Bazley's bounds for two anyons with statistics parameter 1/3 in a trap, with inverse-quartic repulsion

Two anyons in a plane gain the phase exp(iπα), α = 1/3, on exchange, and their wavefunction vanishes at contact. They have H = ½(p₁² + p₂² + r₁² + r₂²) + V in oscillator units, with V = 100/r⁴ at distance r. E is the lowest level with relative angular momentum −2 + α and an unexcited centre of mass.

Bounds are rounded outwards (lower ones down, upper ones up); a tiny safety margin can shift even round values. Gaps and other percentages come from the printed numbers.

Write the state as f(r) times the free r^(5/3) exp(−r²/4). On f, H = 11/3 + K + V, and means ⟨…⟩ have the weight r^(13/3) exp(−r²/2). Here Krᵏ = k rᵏ − k(k + 10/3) rᵏ⁻², so Kr² = −32/3 + 2r². ⟨Krᵏ⟩ = 0 gives ⟨r⁻⁴⟩ = 9/40, ⟨r⁻²⟩ = 3/10, ⟨r²⟩ = 16/3, ⟨r⁴⟩ = 352/9, ⟨r⁶⟩ = 9856/27 and ⟨r⁸⟩ = 335104/81.

K has eigenfunctions f₀ = 1 and f₁ = 1 − (3/16)r², at 0 and 2, and ⟨f₁²⟩ = ⟨1 − (3/8)r² + (9/256)r⁴⟩ = 1 − 2 + 11/8 = 3/8. If P projects on the first n, Schwarz's inequality gives Bazley's V ≥ P(PV⁻¹P)⁻¹P. K plus this smaller operator is an n × n matrix with all other levels untouched, so its levels are lower bounds. V⁻¹ = r⁴/100 needs
⟨f₀|r⁴|f₀⟩ = ⟨r⁴⟩ = 352/9
⟨f₀|r⁴|f₁⟩ = ⟨r⁴ − (3/16)r⁶⟩ = 352/9 − 616/9 = −88/3
⟨f₁|r⁴|f₁⟩ = ⟨r⁴ − (3/8)r⁶ + (9/256)r⁸⟩ = 352/9 − 1232/9 + 1309/9 = 143/3.
Normalized, V⁻¹ ≈ [[0.3911, −0.4790], [−0.4790, 1.271]], which is inverted before rounding.
n = 1 gives the level 100/(352/9) ≈ 2.557, but f₁ stays at 2, so only E − 11/3 ≥ 2.
For n = 2, inverting and adding K gives [[4.748, 1.789], [1.789, 3.461]], with lowest eigenvalue 4.1045 − √(0.6435² + 1.789²) ≈ 2.203 < 4, so E − 11/3 ≥ 2.203.

From above, ⟨1/r⁴ − (3/16)/r²⟩ = 9/40 − 9/160 = 27/160 and ⟨1/r⁴ − (3/8)/r² + 9/256⟩ = 9/40 − 9/80 + 9/256 = 189/1280 give the Ritz matrix [[22.500, 27.557], [27.557, 41.375]], with lowest eigenvalue 31.9375 − √(9.4375² + 27.557²) ≈ 2.809. Here are the bounds on E − 11/3, with gaps relative to V's shift of this level, about 2.31.
n | lower | upper | gap
1 | 2.000 | 22.501 | 887%
2 | 2.203 | 2.810 | 26%
4 | 2.298 | 2.317 | 0.82%
8 | 2.31174 | 2.31248 | 0.032%
16 | 2.311847 | 2.311887 | 0.0017%
32 | 2.31187722 | 2.31187777 | 2.4×10⁻⁵%
The last step divides the gap by 0.0017/(2.4×10⁻⁵) ≈ 71, and 20% of the rest is the lower bound's, measured from the middle of the final enclosure. Inner projections and Rayleigh–Ritz on 24 powers of r, odd ones included (0.23 s), give 2.3118773289 ≤ E − 11/3 ≤ 2.3118773303. Altogether 5.9785439955 ≤ E ≤ 5.9785439970.